Bounds on the lowest ²A₁ and ⁴B₂ levels of BHe₂⁶⁺ (equilateral triangle, R = 1.5 bohr)

Three electrons move in the continuum around fixed nuclei: B, He(1) and He(2) form an equilateral triangle of side R, where R = 1.5. In atomic units Ĥ = h₁ + h₂ + h₃ + 1/r₁₂ + 1/r₁₃ + 1/r₂₃, with h = −∇²/2 − 5/r_B − 2/r_He(1) − 2/r_He(2). Energies omit the nuclear repulsion, 4/1.5 + 2·10/1.5 = 16. The point group is C2v, with B at (0, 0, 0.58), He(1) at (0, 0.75, −0.72) and He(2) at (0, −0.75, −0.72). In each of the sectors ²A₁ (totally symmetric) and ⁴B₂ (transforming like y), the levels are E₀ ≤ E₁ ≤ …, with each multiplet counted once. Enclose E₀.

Bounds are rounded outwards (lower ones and ρ down, upper ones up). Percentage gaps come from the printed numbers.

The simplest bound unites the centres. With the hydrogen-like g_A = −∇²/2 − 9/r_A, h = (5/9)g_B + (2/9)g_He(1) + (2/9)g_He(2), so dropping the repulsion and filling each g's shells gives at least −91.125 for doublets (1s² 2s) and −60.75 for quartets (1s 2s 2p). The states of h below −2.05 are counted by the eigenvalues above 1 of its Birman–Schwinger kernel. Expanding that in 1950 Sturmians, with a bound on the rest, shows that eigenvalue number 28 is at most 0.975, so there are only 27: 12×a₁ + 6×b₂ + 6×b₁ + 3×a₂. Gaussian orbitals |i⟩ approximate those, and 3×b₂ + 2×b₁ + 6×a₁ + a₂ more allow for correlation. Bounds on their residuals prove h ≥ Σ eᵢ|i⟩⟨i| − 2.05(1 − P), where P projects on all 39. These are the main ones used below, with their radius about the centre of charge, their mean inverse distance from each kind of centre (which shows where they sit) and their e:

orbital | √⟨r²⟩ | ⟨1/r_B⟩ | ⟨1/r_He(1)⟩ | e
1a₁ | 0.664 | 5.00 | 0.67 | −15.185
2a₁ | 0.965 | 1.00 | 1.31 | −7.399
1b₂ | 1.12 | 0.92 | 1.25 | −6.393
1b₁ | 1.08 | 1.27 | 0.68 | −5.669
3a₁ | 1.4 | 1.32 | 0.54 | −5.121
2b₂ | 1.2 | 1.13 | 0.98 | −5.047
4a₁ | 1.2 | 1.16 | 1.00 | −4.904
5a₁ | 1.6 | 0.70 | 0.80 | −3.823
1a₂ | 1.6 | 0.68 | 0.66 | −3.586

Without repulsion a configuration has its bare energy, the sum of its e. Bazley's projection restores part of the repulsion: by Cauchy–Schwarz, 1/r₁₂ is at least the operator that is (Q r₁₂ Q)⁻¹ on a set Q of orbital pairs and 0 elsewhere. One use of it is to split Ĥ into pairs, as half the sum of hᵢ + hⱼ + 2/rᵢⱼ. Each term is then above −20.946 (³A₁) as a triplet and −25.166 (¹A₁) as a singlet. That gives (3/4)(−20.946 − 25.166) ≥ −34.584 for doublets, which have on average 3/2 pairs of each kind, and (3/2)(−20.946) ≥ −31.419 for quartets, whose three pairs are all triplets. With the three projected repulsions kept together, a state with an electron outside P is only known to lie above the other two electrons' bound plus that electron's −2.05. That is a ceiling on the bounds, at −27.681 − 2.05 = −29.731 for doublets and −21.737 − 2.05 = −23.787 for quartets. With all pairs in Q, the sectors with the lowest bounds are:

sector | lowest configuration | bare | configurations | E₀ ≥
²A₁ | (1a₁)² 2a₁ | −15.185 − 15.185 − 7.399 = −37.769 | 5412 | −33.416
²B₂ | (1a₁)² 1b₂ | −15.185 − 15.185 − 6.393 = −36.763 | 5028 | −32.507
²B₁ | (1a₁)² 1b₁ | −15.185 − 15.185 − 5.669 = −36.039 | 4832 | −31.324
²A₂ | (1a₁)² 1a₂ | −15.185 − 15.185 − 3.586 = −33.956 | 4488 | −30.039
⁴B₂ | 1a₁ 2a₁ 1b₂ | −15.185 − 7.399 − 6.393 = −28.977 | 2343 | −26.626
⁴B₁ | 1a₁ 2a₁ 1b₁ | −15.185 − 7.399 − 5.669 = −28.253 | 2264 | −25.652
⁴A₁ | 1a₁ 2a₁ 3a₁ | −15.185 − 7.399 − 5.121 = −27.705 | 2364 | −25.301
⁴A₂ | 1a₁ 1b₂ 1b₁ | −15.185 − 6.393 − 5.669 = −27.247 | 2168 | −24.697

The next bare energies in ²A₁ are (1a₁)² 3a₁ at −35.491, (1a₁)² 4a₁ at −35.274 and (1a₁)² 5a₁ at −34.193. The next bare energies in ⁴B₂ are 1a₁ 2a₁ 2b₂ at −27.631, 1a₁ 1b₂ 3a₁ at −26.699 and 1a₁ 1b₂ 4a₁ at −26.482. With Q limited to pairs of the lowest orbitals (45 s in all), the ceiling and the first two levels' bounds are:

orbitals | ²A₁ ceiling | E₀ ≥ | E₁ ≥ | ⁴B₂ ceiling | E₀ ≥ | E₁ ≥
2 | −30.118 | −33.911 | −33.190 | −23.863 | −28.207 | −26.861
3 | −30.118 | −33.909 | −33.190 | −23.863 | −26.861 | −26.799
4 | −30.115 | −33.906 | −33.187 | −23.863 | −26.861 | −26.799
6 | −30.083 | −33.864 | −32.938 | −23.854 | −26.765 | −25.707
9 | −30.042 | −33.776 | −31.533 | −23.818 | −26.714 | −25.284
13 | −30.037 | −33.764 | −31.337 | −23.814 | −26.690 | −25.274
27 | −30.014 | −33.731 | −31.280 | −23.807 | −26.676 | −25.222
33 | −29.947 | −33.650 | −31.176 | −23.799 | −26.644 | −25.156
39 | −29.731 | −33.416 | −30.914 | −23.787 | −26.626 | −25.131

For a normalized ψ of K symmetrized correlated Gaussians, λ = ⟨Ĥ⟩ is an upper bound and r = (Ĥ − λ)ψ is the residual. If λ < ρ ≤ E₁, then (Ĥ − E₀)(Ĥ − ρ) ≥ 0, which gives Temple's E₀ ≥ λ − ‖r‖²/(ρ − λ). Even with half its kinetic energy, h is certified to stay above −32. So with T the electrons' kinetic energy and any s > 0, Ĥ + c ≥ (T + s)/2 for c = 96 + s/2. Dividing the product by Ĥ + c discounts the residual's short wavelengths, and gives the weighted bound E₀ ≥ λ − μ(ρ + c)/(ρ − λ) for a certified μ ≥ 2⟨r|(T + s)⁻¹|r⟩. Both norms are rounded up far enough to cover the rounding of λ.

²A₁ has ρ = −30.92, s = 20 and c = 106:

K | λ | ‖r‖² | μ | Temple's bound | weighted bound | seconds
2 | −32.357 | 306 | 1.23 | −245.4 | −96.622 | 0.2
4 | −32.823 | 211 | 0.467 | −143.8 | −51.248 | 0.4
8 | −33.015 | 155 | 0.154 | −107.1 | −38.535 | 0.9
16 | −33.078 | 75.4 | 0.0522 | −68.1 | −34.895 | 2.1
32 | −33.098 | 49.6 | 0.0145 | −55.9 | −33.598 | 6.4
64 | −33.104 | 25.7 | 0.00346 | −44.9 | −33.223 | 22
128 | −33.1057 | 10.8 | 0.000669 | −38.05 | −33.1287 | 92

In the last row ρ − λ = 2.1857, so the weighted bound subtracts 0.000669·75.08/2.1857 ≤ 0.0230.

⁴B₂ has ρ = −25.131, s = 20 and c = 106:

K | λ | ‖r‖² | μ | Temple's bound | weighted bound | seconds
2 | −25.722 | 194 | 1.07 | −354.0 | −172.135 | 0.2
4 | −26.267 | 140 | 0.369 | −149.6 | −52.536 | 0.5
8 | −26.443 | 105 | 0.163 | −106.5 | −36.490 | 1.1
16 | −26.533 | 64.5 | 0.0660 | −72.6 | −30.340 | 2.6
32 | −26.570 | 38.3 | 0.0216 | −53.2 | −27.784 | 8.4
64 | −26.580 | 21.9 | 0.00653 | −41.7 | −26.945 | 25
128 | −26.5834 | 10.9 | 0.00180 | −34.09 | −26.6837 | 80

In the last row ρ − λ = 1.4524, so the weighted bound subtracts 0.00180·80.869/1.4524 ≤ 0.1003.

Here are the lower bounds together. In brackets is each one's gap to the best upper bound, relative to the ionization energy (the ion's ground energy, from a separate trial function, less this level's upper bound: −27.391 + 33.105 = 5.714 for ²A₁) and the mean electron repulsion (2.255 for ⁴B₂).

method | ²A₁ | ⁴B₂
united centres | −91.125 (1015%) | −60.75 (1515%)
bare | −37.769 (82%) | −28.977 (106%)
pairs | −34.584 (26%) | −31.419 (214%)
Bazley, 39 orbitals | −33.416 (5.4%) | −26.626 (1.9%)
Temple | −38.05 (87%) | −34.09 (333%)
weighted | −33.1287 (0.40%) | −26.6837 (4.4%)
E₀ ∈ | [−33.1287, −33.1057] | [−26.626, −26.5834]

⁴B₂ − ²A₁ is in [6.4797, 6.5453], and the first row whose bound on ⁴B₂ proves that order is "bare". Adding 16 for the centres puts ²A₁ above −17.129, at least 6.843 above separated ground-state B³⁺ + He⁺ + He²⁺ (at most −(5 − 5/16)² − 2 ≤ −23.972, by a screened 1s² trial function). Adding 16 for the centres puts ⁴B₂ above −10.626, at least 5.874 above separated ground-state B⁴⁺ + He⁺ + He⁺ (−25/2 − 2 − 2 = −16.5). The lowest doublet is ²A₁, as the same methods give ²B₂ ≥ −32.507, ²B₁ ≥ −31.324 and ²A₂ ≥ −30.039. The lowest quartet is ⁴B₂, as the same methods give ⁴B₁ ≥ −25.652, ⁴A₁ ≥ −25.301 and ⁴A₂ ≥ −24.697. The last trial functions have these means, which are not bounds (Σ runs over the electrons or their pairs, and equivalent centres are averaged):

state | kinetic energy | r₁₂ | Σ1/rᵢⱼ | Σ1/r_B | Σ1/r_He(1)
²A₁ | 24.405 | 1.13 | 4.362 | 10.184 | 2.738
⁴B₂ | 17.914 | 1.51 | 2.255 | 6.655 | 3.369